How densely can fermions fill a Landau level with some angular momenta forbidden?

Spinless fermions occupy one Landau level of the infinite plane, with magnetic length 1, and m is a pair's relative angular momentum. We bound the greatest filling ν, in particles per flux quantum, at which (a) no pair has m = 1 or 7; (b) no pair has m = 1, 5 or 7; (c) no pair has m = 3, 5, 7 or 9.

Ceilings on ν are rounded up, and ratios come from the printed numbers.

The guiding centres Rⱼ have a structure factor s = ⟨|Σⱼ exp(ik·Rⱼ)|²⟩/N ≥ 0, averaged over angles and without the mean density's peak. Write x = k² and [f] = ∫s f exp(−x/2) dx. A particle has on average aₘ = 2ν − 2(−1)ᵐ + [Lₘ] ≥ 0 partners of relative angular momentum m, with Laguerre's Lₘ(x). The statistics make aₘ = 0 for even m. A nonnegative function has a nonnegative moment, and adding amplitudes until only ν is left caps ν. Interval arithmetic proves each inequality for all x ≥ 0.

Those are the pair constraints. For three-fermion operators O, ⟨O†O + OO†⟩ ≥ 0 gives matrix conditions on the same unknowns. T2 is for a pair with odd m and a hole with angular momentum j about it, up to some m + j. Its diagonal is aₘ/4 + [ψ] ≥ 1, where ψ = 2(i!/(i + l)!) xˡ Lᵢ⁽ˡ⁾(x)² exp(−x/2), i = min(m, j) and l = |m − j|.

(a) a₁ = a₇ = 0. Laughlin's Π(zᵢ − zⱼ)⁹ reaches ν = 1/9. Use T2 for m = 1 and j = 4, with ψ = (1/12)x³(4 − x)² exp(−x/2). The optimum with pair constraints alone violates it, with a₁/4 + [ψ] = 0.556.
W = 0.628L₀ + 0.2455L₁ + 0.134L₂ − 0.008L₄ + 0.001L₆ − 0.098ψ = 1.0005 − 0.4875x + 0.101x²/2 + 0.012x³/6 + 0.007x⁴/24 − 0.006x⁵/120 + 0.001x⁶/720 − 0.098ψ ≥ 0

x | 0.5 | 1 | 2 | 3.4 | 7 | 10 | 15 | 20.2
W | 0.760 | 0.521 | 0.151 | 0.003 | 0.011 | 0.500 | 2.573 | 2.275

So 0 ≤ [W] + 0.098(a₁/4 + [ψ] − 1) = 0.921 − 2.001ν, and ν ≤ 0.4603.

(b) a₁ = a₅ = a₇ = 0. Laughlin's Π(zᵢ − zⱼ)⁹ reaches ν = 1/9. Use T2 for m = 1 and j = 5, with ψ = (1/60)x⁴(5 − x)² exp(−x/2). The optimum with pair constraints alone violates it, with a₁/4 + [ψ] = 0.497.
W = 0.375L₀ + 0.11075L₁ + 0.212L₂ + 0.119L₄ + 0.123L₅ + 0.06L₆ − 0.261ψ = 0.99975 − 1.98575x + 3.056x²/2 − 2.906x³/6 + 1.634x⁴/24 − 0.483x⁵/120 + 0.06x⁶/720 − 0.261ψ ≥ 0

x | 0.5 | 1 | 2.3 | 4 | 5.4 | 7 | 10 | 17.6
W | 0.328 | 0.080 | 0.0003 | 0.006 | 0.005 | 0.208 | 3.948 | 1.215

So 0 ≤ [W] + 0.261(a₁/4 + [ψ] − 1) = 0.8035 − 1.9995ν, and ν ≤ 0.4019.

(c) a₃ = a₅ = a₇ = a₉ = 0. Laughlin's Π(zᵢ − zⱼ)¹¹ reaches ν = 1/11. Use T2 for m = 3 and j = 0, with ψ = (1/3)x³ exp(−x/2). The optimum with pair constraints alone violates it, with a₃/4 + [ψ] = 0.442.
W = 0.364L₀ + 0.143L₂ + 0.15725L₃ + 0.133L₄ + 0.093L₅ + 0.063L₆ + 0.033L₇ + 0.015L₈ − 0.207ψ = 1.00125 − 2.48375x + 4.40075x²/2 − 4.87425x³/6 + 3.748x⁴/24 − 2.004x⁵/120 + 0.714x⁶/720 − 0.153x⁷/5040 + 0.015x⁸/40320 − 0.207ψ ≥ 0

x | 0.5 | 1.1 | 2 | 4 | 5.5 | 7 | 11.8 | 15
W | 0.210 | 0.001 | 0.157 | 0.149 | 0.003 | 0.166 | 0.051 | 3.667

So 0 ≤ [W] + 0.207(a₃/4 + [ψ] − 1) = 0.6625 − 2.0025ν, and ν ≤ 0.3309.

Optimized ceilings on ν follow, first from the pair constraints up to a given m, and last with one group of them left out.

Constraints | (a) | (b) | (c) | Time
m ≤ 7 | 0.4785 | 0.4499 | – | 0.03 s
m ≤ 9 | – | – | 0.3575 | 0.03 s
m ≤ 11 | 0.4769 | 0.4472 | 0.3200 | 0.04 s
m ≤ 15 | 0.4768 | 0.4471 | 0.3149 | 0.05 s
m ≤ 19 | 0.4768 | 0.4453 | 0.3146 | 0.05 s
pairs and T2 to 4 | 0.4739 | 0.4453 | 0.2820 | 0.08 s
pairs and T2 to 10 | 0.3933 | 0.3226 | 0.2558 | 0.2 s
pairs and T2 to 16 | 0.3794 | 0.3123 | 0.2466 | 1 s
m ≤ 19 without aₘ ≥ 0 | 0.4768 | 0.4471 | 0.3187 | –

So the greatest filling lies (a) between 1/9 and 0.3794, a ratio of 3.41; (b) between 1/9 and 0.3123, a ratio of 2.81; (c) between 1/11 and 0.2466, a ratio of 2.71. With pair constraints alone, the relaxations' optima begin with these uncertified amplitudes, where 0 means under 0.0005:

m | 1 | 3 | 5 | 7 | 9 | 11
(a) aₘ | 0 | 4.66 | 1.34 | 0 | 2.28 | 1.69
(b) aₘ | 0 | 4.51 | 0 | 0 | 4.44 | 3.81
(c) aₘ | 2.36 | 0 | 0 | 0 | 0 | 4.02